The electric field gradient at Cl in ClCO from energy bounds alone

ClCO lies in the yz plane, with z pointing from C to O and Cl on the +y side. It has Cl–C = 1.81 Å, C–O = 1.16 Å and ∠ClCO = 129°. Ĥ is the Coulomb Hamiltonian of 9 electrons (22 more are frozen) in 8 orbitals: 11a′² 2a″² 3a″² 12a′² 13a′¹ of Hartree–Fock (ROHF) in cc-pVDZ, and the 3 virtual combinations closest to the STO-3G space. Its rounded integrals define a finite-basis problem, not the continuum one. Energies are in mEh, with totals counted from E(ROHF) = −572.187 Eh. The spin-averaged Fock levels are 11a′ −633 (51% on O), 2a″ −630 (60% on O), 3a″ −493 (90% on Cl), 12a′ −492 (90% on Cl), 13a′ −192 (63% on C), 4a″ 205 (67% on C), 14a′ 318 (58% on C) and 15a′ 901 (60% on C). Percentages are uncertified weights of orbitals on atoms and, below, of vectors in excitations i → a of the ROHF determinant (only the largest are listed).

ψ is the lowest of 1182 ²A′ states (in Cs), and A is the electric field gradient at Cl, Σq(3x² − r²)/r⁵ over all other charges q, about that nucleus (in a.u.). Operators are projected on these states. Enclose ⟨A⟩ in ψ from the concavity of the lowest energy of Ĥ + λA, using a sharp floor under the second level and these trial states, found anew at each λ in fixed orbitals: configuration interaction truncated by excitation rank. Bounds are rounded outwards. Widths are taken from the printed bounds; other table entries, intermediate steps and diagnostics use unrounded values.

As exceptions, the worked example's bounds on ⟨A⟩, its δ, each λ* and ratios quoted in the text come from the printed numbers. The Ritz bound U is rounded up, and Temple's L down.

Shell by shell, ROHF gives 1.946 (nuclei and frozen electrons) + 2×0.503 (11a′) − 2×0.336 (2a″) − 2×4.672 (3a″) + 2×2.397 (12a′) + 0.760 (13a′) ≈ −1.51. A's spectrum lies between A₋ = −8.6 and A₊ = 12.2. With ψ as a trial state, the lowest ²A′ level of Ĥ + λ(A + 1.5) obeys E₀(λ) ≤ E₀(0) + λ(⟨A⟩ + 1.5). So ⟨A⟩ is enclosed by a Ritz bound U ≥ E₀(0) and Temple's L = E − σ²/(β − E) ≤ E₀(±λ), where E and σ are a trial state's mean energy and spread. β is the second level (at λ = 0, 83% 12a′ → 13a′) rounded down, and is proved by an untimed Cholesky factorization after lifting the lowest state. λ is in mEh per a.u.

CISDT (495 functions) has U = −54.61. At λ = 20, L = −58.488 − 29.812²/(106 + 58.488) ≈ −63.90, so ⟨A⟩ ≥ −1.5 + (−63.90 + 54.61)/20 ≈ −2.0. At λ = −20, L = −63.108 − 36.591²/(138 + 63.108) ≈ −69.77, so ⟨A⟩ ≤ −1.5 + (−54.61 + 69.77)/20 ≈ −0.7.
λ | E | σ | β | L | ⟨A⟩
−100 | −448.27 | 208 | −432 | −3115.37 | ≤ 29.2
−50 | −126.34 | 52.1 | 52 | −141.59 | ≤ 0.3
−20 | −63.11 | 36.6 | 138 | −69.77 | ≤ −0.7
−10 | −56.83 | 34.3 | 134 | −63.00 | ≤ −0.6
−5 | −55.29 | 33.4 | 131 | −61.28 | ≤ −0.1
0 | −54.61 | 32.5 | 127 | −60.45 | –
5 | −54.68 | 31.8 | 122 | −60.39 | ≥ −2.7
10 | −55.39 | 31.1 | 117 | −60.99 | ≥ −2.2
20 | −58.49 | 29.8 | 106 | −63.90 | ≥ −2.0
50 | −77.93 | 27.8 | 64 | −83.37 | ≥ −2.1
100 | −134.64 | 31.8 | −27 | −144.05 | ≥ −2.4

Summed over excited states, the uncertified curvature −E₀″(0) is χ = 2×1.59²/324 (65% 13a′ → 14a′) + 2×0.831²/350 (45% 3a″ → 4a″) + 2×1.11²/404 (42% 3a″ → 4a″) + 2×0.503²/468 (55% 3a″ → 4a″) + … ≈ 0.0297. If the uncertainty δ = U − L(0) = 5.84 and χ stayed constant, ±λ would give a width of 2δ/λ + χλ, which is least, 1.2, at λ* = √(11.68/0.0297) ≈ 20. Of the actual 1.3, rounding aside, about 51% comes from curvature, 46% from the errors of L and the rest from the error of U. Upper bounds E cannot replace L: doing so at λ = ±0.2 would claim [−1.4454, −1.4395], and miss the true −1.4381.

For each trial space, trying round λ in a range set by λ*, the excitation gap and A's spread, and with the width in units of 0.0748, the distance from ROHF's −1.5129 to the uncertified true −1.4381:
trial | dimension | ms each | δ | λ* | best λ tried | lower | upper | width
ROHF | 1 | <0.1 | 540 | 190 | 50, −20 | A₋ | A₊ | 280
CIS | 17 | 0.4 | 520 | 190 | 100, −50 | A₋ | A₊ | 280
CISD | 141 | 2 | 30 | 45 | 50, −20 | −3.1 | 0.6 | 49
CISDT | 495 | 24 | 5.8 | 20 | ±20 | −2.0 | −0.7 | 17
CISDTQ | 922 | 120 | 0.17 | 3.4 | ±5 | −1.55 | −1.32 | 3.1
CISDTQ5 | 1138 | 240 | 0.0021 | 0.38 | ±0.5 | −1.450 | −1.426 | 0.32

From CISDT to CISDTQ5, δ shrinks 2800-fold and the width 54-fold. The ROHF value, −1.5129, is first excluded by CISDTQ5, and that proves that correlation in this space raises ⟨A⟩ by 0.062 to 0.087 a.u. ⟨A⟩ is negative, as CISDT is the first to prove. Of the uncertified shift, 0.0748, changes of occupation (chiefly 11a′ −0.024, 2a″ −0.053, 3a″ −0.009, 4a″ +0.063 and 14a′ +0.018) supply 0.0491. The other 0.0257 is off-diagonal, A_pq times the density matrix, with its largest terms from 13a′–14a′ (2×0.936×0.0243 ≈ 0.045), 2a″–3a″ (2×1.27×(−0.0164) ≈ −0.042) and 2a″–4a″ (2×0.318×0.0464 ≈ 0.030).

Varying C–O, with new orbitals but λ kept near its best value above, CISDTQ5 gives:
C–O | ROHF value | β − U | δ | λ | lower | upper
1.00 Å | −1.346 | 188 | 0.00077 | ±0.2 | −1.365 | −1.351
1.16 Å | −1.513 | 182 | 0.0021 | ±0.5 | −1.450 | −1.426
1.40 Å | −1.63 | 129 | 0.0021 | ±0.5 | −1.611 | −1.587
1.60 Å | −1.417 | 67 | 0.019 | ±1 | −1.471 | −1.394
1.90 Å | −0.934 | 42 | 1.0 | ±2 | −1.4 | −0.1

So ⟨A⟩ is lower at 1.40 Å than at any other value shown.